Gap of a valence-bond solid of spins 3/2, 1 and 2

An infinite chain repeats the sites A, B, C, D, E, F, of spins 3/2, 1, 1, 1, 3/2, 2. H = Σhᵢ has 2P(5/2) on AB, P(2) on BC, 3P(2) on CD, 3P(5/2) on DE, 3P(5/2) + P(7/2) on EF and P(5/2) + P(7/2) on FA, where P(J) projects two neighbours on total spin J. Bound the bulk gap Δ.

All bounds are rounded outwards (lower ones down, upper ones up). The percentage width comes from the printed bounds, as does the percentage after “at least”, which is rounded down.

The ground state Ω has n = 1, 1, 1, 1, 2, 2 spin-½ singlets on AB, BC, CD, DE, EF, FA, which caps J at 3/2, 1, 1, 3/2, 3/2, 3/2, and is unique by the AKLT argument. With x = Sᵢ·Sᵢ₊₁:
AB: J = 1/2, 3/2, 5/2 has x = −5/2, −1, 3/2, so h = (2x + 5)(x + 1)/10
BC: J = 0, 1, 2 has x = −2, −1, 1, so h = (x + 2)(x + 1)/6
CD: J = 0, 1, 2 has x = −2, −1, 1, so h = (x + 2)(x + 1)/2
DE: J = 1/2, 3/2, 5/2 has x = −5/2, −1, 3/2, so h = 3(2x + 5)(x + 1)/20
EF: J = 1/2, 3/2, 5/2, 7/2 has x = −9/2, −3, −1/2, 3, so h = −(2x + 9)(x + 3)(25x − 82)/630
FA: J = 1/2, 3/2, 5/2, 7/2 has x = −9/2, −3, −1/2, 3, so h = −(2x + 9)(x + 3)(x − 4)/90

Upper bounds. The single mode ΣuᵢSᵢᶻΩ is orthogonal to Ω. Sᵢᶻ raises a bond's total spin J by at most 1, so the bond costs K|uᵢ − uᵢ₊₁|², with K the product of the top J's probability, the mean squared matrix element and the first penalty. Correlations are ⟨SᵢᶻSⱼᶻ⟩ = (Sᵢ+1)(Sⱼ+1)/3 times −n/(n+2) for each bond between.
bond | J: probability | squared element | K | −n/(n+2)
AB | 1/2: 4/9, 3/2: 5/9 | 3/2 → 5/2: 3/10 | 1/3 | −1/3
BC | 0: 1/3, 1: 2/3 | 1 → 2: 5/18 | 5/27 | −1/3
CD | 0: 1/3, 1: 2/3 | 1 → 2: 5/18 | 5/9 | −1/3
DE | 1/2: 4/9, 3/2: 5/9 | 3/2 → 5/2: 3/10 | 1/2 | −1/3
EF | 1/2: 1/2, 3/2: 1/2 | 3/2 → 5/2: 7/10 | 21/20 | −1/2
FA | 1/2: 1/2, 3/2: 1/2 | 3/2 → 5/2: 7/10 | 7/20 | −1/2
For uᵢ = (−1)ⁱ a cell has energy 1606/135 and squared norm 6752/323, so Δ ≤ 0.570. Multiplying uᵢ by 6, 1, 1, 1, −1, 4 on A, B, C, D, E, F changes these to 34423/540 and 562943/3876, so Δ ≤ 0.439. Optimizing a plane wave that alters Ω's matrix-product tensors on 1, 2, 3, 4 sites (19, 63, 196, 612 parameters, 2 s) gives Δ ≤ 0.398, 0.3654, 0.3625, 0.3621 at a phase per cell of 0. On 3 sites, waves with Sᶻ = 0, 1, 2 give 0.3625, 0.3625, 0.858.

On three sites the penalized spins of the two bonds overlap by 6j symbols. The lowest sectors of h₁ + h₂ with several states in which both bonds can be penalized:
sites | total spin | bond spins | overlaps | least nonzero level
ABC | 3/2 | 5/2 × 2 | [[√5/10]] | 10E² − 30E + 19 = 0, E = (15 − √35)/10
ABC | 5/2 | 5/2 × 2 | [[√30/10]] | 5E² − 15E + 7 = 0, E = (15 − √85)/10
BCD | 1 | 2 × 2 | [[1/6]] | 12E² − 48E + 35 = 0, E = (12 − √39)/6
BCD | 2 | 2 × 2 | [[1/2]] | 4E² − 16E + 9 = 0, E = (4 − √7)/2
CDE | 3/2 | 2 × 5/2 | [[√5/10]] | 20E² − 120E + 171 = 0, E = (30 − 3√5)/10
CDE | 5/2 | 2 × 5/2 | [[√30/10]] | 10E² − 60E + 63 = 0, E = (30 − 3√30)/10
DEF | 3/2 | 5/2 × 5/2 | [[3/10]] | 21/10
DEF | 5/2 | 5/2 × 5/2,7/2 | [[6√14/35,1/√35]] | 175E³ − 1225E² + 1962E − 882 = 0, E = 0.8212
DEF | 7/2 | 5/2 × 5/2,7/2 | [[3√105/35,2√70/35]] | 35E² − 245E + 258 = 0, E = 1.291
EFA | 1 | 5/2 × 5/2 | [[3/10]] | 100E² − 400E + 273 = 0, E = (20 − √127)/10
EFA | 2 | 5/2,7/2 × 5/2,7/2 | [[47/70,4√3/35], [4√3/35,1/35]] | 2500E⁴ − 15000E³ + 26225E² − 17250E + 3528 = 0, E = 0.3767
EFA | 3 | 5/2,7/2 × 5/2,7/2 | [[23/35,6√10/35], [6√10/35,1/7]] | 175E³ − 1050E² + 1664E − 768 = 0, E = 0.8693
FAB | 3/2 | 5/2 × 5/2 | [[3/10]] | 50E² − 150E + 91 = 0, E = (15 − √43)/10
FAB | 5/2 | 5/2,7/2 × 5/2 | [[6√14/35], [1/√35]] | (E − 1)(25E² − 75E + 28) = 0, E = (15 − √113)/10
FAB | 7/2 | 5/2,7/2 × 5/2 | [[3√105/35], [2√70/35]] | 1
Over all sectors, listed or not, the nonzero levels are at least 0.578 on ABC; 0.6771 on BCD; 1.3568 on CDE; 0.8211 on DEF; 0.3766 on EFA; 0.4369 on FAB. As H² ≥ Σ(hᵢ + hᵢ₊₁)² − Σhᵢ², and h² is at most its largest weight times h, H² ≥ γH holds with γ, set by EF, equal to 0.8211 + 0.3766 − 3, which is not positive.

Lower bounds. Let εₘ be the least nonzero level of m consecutive terms with open ends. Terms more than 1 apart commute, so their products are ≥ 0, and ‖h‖ ≤ 3. Squaring the block and adding its translates, as Knabe did, then gives Δ ≥ (mεₘ − 3)/(m − 1), which no length below makes positive. Gosset and Mozgunov's weights j(m + 1 − j) on the terms give (28/27)(ε₆ − 9/28) at m = 6. More flexibly, a semidefinite program makes Σᵢⱼhᵢhⱼ/(m − |i − j|) − γΣhᵢ/m + Y⊗1 − 1⊗Y ≥ 0 on the block, where Y acts on the excited states of m − 1 terms, within each total spin. Over all translates Y cancels and only distant products are missing, so H² ≥ γH and Δ ≥ γ.
m | largest matrix | εₘ ≥ | its total spin and sites | Gosset–Mozgunov | unknowns in Y | γ | seconds
2 | 4 | 0.3766 | 2, EFA | none | 8 | fails (≈ −0.44) | 0.06
3 | 10 | 0.3490 | 2, EFAB | none | 74 | 0.266 | 0.3
4 | 27 | 0.3460 | 2, EFABC | none | 640 | 0.349 | 0.8
5 | 73 | 0.3452 | 2, EFABCD | none | 5657 | 0.3602 | 39
6 | 284 | 0.3454 | 1/2, EFABCDE | 0.0248 | – | not run | 0.9

What mattered at m = 4. Each version of that inequality is limited by a worst block state (uncertified), whose products at distance 0, 1, … add up to about the best γ, in units of its energy. With Y = 0 it has 9, 22, 58, 11% of its energy on successive terms, whereas Y forces equal shares, on average over where the block starts.
version | % of its energy in the leading parts of h | products by distance | γ
Y = 0 | FA(5/2): 57, EF(5/2): 20, AB(5/2): 11, DE(5/2): 9, the rest: 3 | 1.7015, −1.8433, 0.1845, 0.0047 | 0.0473
no products beyond distance 1 | FA(5/2): 45, EF(5/2): 15, AB(5/2): 14, BC(2): 11, the rest: 15 | 1.7082, −1.6555 | 0.0526
full | FA(5/2): 59, AB(5/2): 13, BC(2): 11, EF(5/2): 11, the rest: 6 | 1.455, −1.228, 0.116, 0.007 | 0.349

So 0.3602 ≤ Δ ≤ 0.3621, a width of 0.52% of the upper bound. The bound from the best explicit u above is too high by at least 21%.